A Coulomb centre in an anisotropic trap

(a) A particle in three dimensions has H = p₁² + (1/4)p₂² + 4p₃² − 2/r + x²/16 + y²/4 + 4z², with ħ = 1 and momenta p₁, p₂, p₃ along x, y, z. Enclose its lowest energy E₀.
(b) As in (a), with H = p₁² + (4/9)p₂² + 4p₃² − 2/r + x²/16 + y²/4 + 4z².

Bounds are rounded outwards (lower ones down, upper ones up). Gaps and percentages come from the rounded numbers as printed.

(a) Split the coefficient of pᵢ² as sᵢ² + tᵢ². Expanding Σ‖(sᵢ∂ᵢ + κxᵢ/r)ψ‖² ≥ 0 gives Σsᵢ²pᵢ² ≥ (κ/r)Σsᵢ(1 − xᵢ²/r²) − κ², and the last sum is at least that of the two smallest sᵢ, so κ can be set to cancel the Coulomb term. The rest of each kinetic term goes to the trap, as t²p² + w²x² ≥ tw.

All of the kinetic energy: s = (1, 1/2, 2) needs κ = 2/(1/2 + 1) = 4/3, so E₀ ≥ −16/9 > −1.78.

One share for all axes: s = (4/5, 2/5, 8/5) leaves t = (3/5, 3/10, 6/5), and needs κ = 2/(2/5 + 4/5) = 5/3, so E₀ ≥ −25/9 + 3/20 + 3/20 + 12/5 = −7/90 > −0.08.

A share for each axis: s = (1, 12/25, 6/5) leaves t = (0, 7/50, 8/5), and needs κ = 2/(12/25 + 1) = 50/37, so E₀ ≥ −2500/1369 + 7/100 + 16/5 > 1.44.

A radial state sees the averages over the axes, (7/4)(−∇² + V) with V = 23r²/28 − 8/(7r); call the bracket's lowest level ε. The state ψ = e^(−a²r²/2) has ⟨rⁿ⁺²⟩/⟨rⁿ⟩ = (n + 3)/(2a²) and ⟨r⟩ = 2/(√π·a), and kinetic energy 3a²/2. So ⟨−∇² + V⟩ = 3a²/2 + 69/(56a²) − 16a/(7√π), which has a minimum near a = 1.08, and a = 9/8 gives ε ≤ 243/128 + 184/189 − 18/(7√π) < 1.43. Hence, from the unrounded value, E₀ ≤ (7/4)ε ≤ 69479/13824 − 9/(2√π) < 2.49.

So 1.44 ≤ E₀ ≤ 2.49, a gap of 32% of the kinetic energy (3.31). Numerically (uncertified) E₀ ≈ 2.154. On the same scale the lower bounds −1.78, −0.08 and 1.44 miss it by 119%, 67% and 22%, and the upper by 10%.

(b) All of the kinetic energy: s = (1, 2/3, 2) needs κ = 2/(2/3 + 1) = 6/5, so E₀ ≥ −36/25 = −1.44.

One share for all axes: s = (4/5, 8/15, 8/5) leaves t = (3/5, 2/5, 6/5), and needs κ = 2/(8/15 + 4/5) = 3/2, so E₀ ≥ −9/4 + 3/20 + 1/5 + 12/5 = 1/2 = 0.5.

A share for each axis: s = (4/5, 16/25, 10/13) leaves t = (3/5, 14/75, 24/13), and needs κ = 2/(16/25 + 10/13) = 325/229, so E₀ ≥ −105625/52441 + 3/20 + 7/75 + 48/13 > 1.92.

A radial state sees the averages over the axes, (49/27)(−∇² + V) with V = 621r²/784 − 54/(49r); call the bracket's lowest level ε. The state ψ = e^(−a²r²/2) has ⟨rⁿ⁺²⟩/⟨rⁿ⟩ = (n + 3)/(2a²) and ⟨r⟩ = 2/(√π·a), and kinetic energy 3a²/2. So ⟨−∇² + V⟩ = 3a²/2 + 1863/(1568a²) − 108a/(49√π), which has a minimum near a = 1.07, and a = 1 gives ε ≤ 3/2 + 1863/1568 − 108/(49√π) < 1.45. Hence, from the unrounded value, E₀ ≤ (49/27)ε ≤ 1405/288 − 4/√π < 2.63.

So 1.92 ≤ E₀ ≤ 2.63, a gap of 22% of the kinetic energy (3.25). Numerically (uncertified) E₀ ≈ 2.399. On the same scale the lower bounds −1.44, 0.50 and 1.92 miss it by 118%, 58% and 15%, and the upper by 7.1%.